Sum-rule bounds on the polarizability of HNF⁻

HNF⁻ lies in the yz plane, with z pointing from N to F and H on the +y side. It has N–H = 1.05 Å, N–F = 1.56 Å and ∠HNF = 95°. Ĥ is the Coulomb Hamiltonian of 8 electrons (10 more are frozen) in 8 orbitals: 1a″² 6a′² 7a′² 2a″² of Hartree–Fock (RHF) in aug-cc-pVDZ, and the 4 virtual combinations spanning their coupled response to an electric field along z. Its rounded integrals define a finite-basis problem, not the continuum one. Energies are in Eh, with totals counted from E(RHF) = −154.357 Eh. The Fock levels are 1a″ −0.347 (92% on F), 6a′ −0.316 (77% on F), 7a′ −0.199 (65% on N), 2a″ −0.093 (91% on N), v₁ 0.429, v₂ 0.522, v₃ 0.638 and v₄ 0.770. Percentages are uncertified weights of orbitals on atoms and, below, of vectors in excitations i → a of the RHF determinant (only the largest are listed).

ψ is the lowest of 900 ¹A′ states (in Cs). An excited state n, at ω above it, has strength s = |⟨n|Z|ψ⟩|², where Z sums the electrons' coordinates. Bound α_zz = 2Σs/ω in atomic units, from the sums m_k = Σsωᵏ, which are expectation values in ψ, and a sharp floor under ω. Bounds are rounded outwards. Widths are taken from the printed bounds; other table entries, intermediate steps and diagnostics use unrounded values.

Z takes ψ into 899 excited ¹A′ states, as 48% 6a′ → v₁, 14% 7a′ → v₁ and 13% 2a″ → v₂. The lowest (92% 7a′ → v₁) has ω ≥ Δ = 0.290. Both ψ and Δ come from an untimed diagonalization, and are then verified. The sums are m₀ = 4.83019, m₁ = 2.27270, m₂ = 1.18707 and m₃ = 0.739877. Putting every ω at Δ gives Unsöld's α_zz ≤ 2m₀/Δ = 9.6604/0.290 ≈ 33.4. The mean is a₁ = m₁/m₀ = 0.47052, so by convexity α_zz ≥ 9.6604/0.47052 ≈ 20.5. With the variance b₁² = m₂/m₀ − a₁² ≈ 0.02437, the worst case is a 2×2 matrix with elements a₁, b₁ and a* that has one level at Δ. That needs a* = 0.290 + 0.02437/(0.47052 − 0.290) ≈ 0.4250, so α_zz ≤ 9.6604/(0.47052 − 0.02437/0.4250) ≈ 23.4. From m₃ the true element is a₂ ≈ 1.070, and 9.6604/(0.47052 − 0.02437/1.070) ≈ 21.57 is a lower bound again. In general the sums through m_2k fix k Lanczos steps, and α_zz = 2m₀/(a₁ − b₁²/(a₂ − b₂²/…)). As the derivatives of 1/ω alternate in sign, this is too low when cut off after a_k (Gauss), and too high when closed by the a* that puts a pole at Δ (Radau):
k | a_k | b_k | a* | α_zz ≥ | ≤ | width/middle
1 | 0.4705 | 0.1561 | 0.4250 | 20.5 | 23.4 | 13%
2 | 1.070 | 0.5138 | 0.6993 | 21.57 | 22.20 | 2.9%
3 | 1.444 | 0.7347 | 1.014 | 21.80 | 22.00 | 0.91%
4 | 2.109 | 0.9644 | 1.140 | 21.867 | 21.929 | 0.28%
5 | 2.438 | 1.203 | 1.404 | 21.886 | 21.910 | 0.11%
6 | 2.708 | 1.207 | 1.406 | 21.8937 | 21.9024 | 0.040%
7 | 2.708 | 1.424 | 1.847 | 21.8966 | 21.9004 | 0.017%

The 7 steps take 5 ms. At k = 2, Gauss puts the rounded strengths 4.557 at 0.432 and 0.273 at 1.108, and Radau 1.087 at 0.290, 3.661 at 0.502 and 0.082 at 1.448. The uncertified spectrum's main lines are 0.470 at 0.355 (54% 2a″² → v₁²), 0.806 at 0.371 (62% 2a″ → v₂) and 2.28 at 0.439 (80% 6a′ → v₁). Radau's pole at Δ gives 34% of its bound, but the real level only 4.5% of α_zz. The upper side has 47% of the unrounded slack. The oscillator strengths sum to 2m₁ = 4.55, against 8 active electrons.

For comparison, coupled Hartree–Fock with all electrons and all of aug-cc-pVDZ gives α_zz = 23.9 (uncertified). At a frequency ν < 0.290, 2/ω becomes 1/(ω − ν) + 1/(ω + ν). At k = 7, the ν² coefficient of α_zz lies in [127.10, 127.75], and α_zz(ν) in:
ν | k = 1 | k = 2 | k = 7
0.087 | [21.2, 25.0] | [22.46, 23.39] | [22.908, 22.919]
0.17 | [23.6, 31.7] | [25.4, 28.1] | [26.431, 26.512]
0.26 | [29.5, 83.9] | [33.5, 58.3] | [37.7, 40.8]

Changing ∠HNF from 95°, with new orbitals:
∠HNF | Δ | m₀ | a₁ | b₁ | α_zz at k = 1 | at k = 7
90° | 0.292 | 4.906 | 0.4706 | 0.155 | [20.8, 23.7] | [22.1910, 22.1944]
120° | 0.263 | 4.508 | 0.4572 | 0.158 | [19.7, 23.0] | [21.2869, 21.2945]

So α_zz falls at each step from 90° to 120°.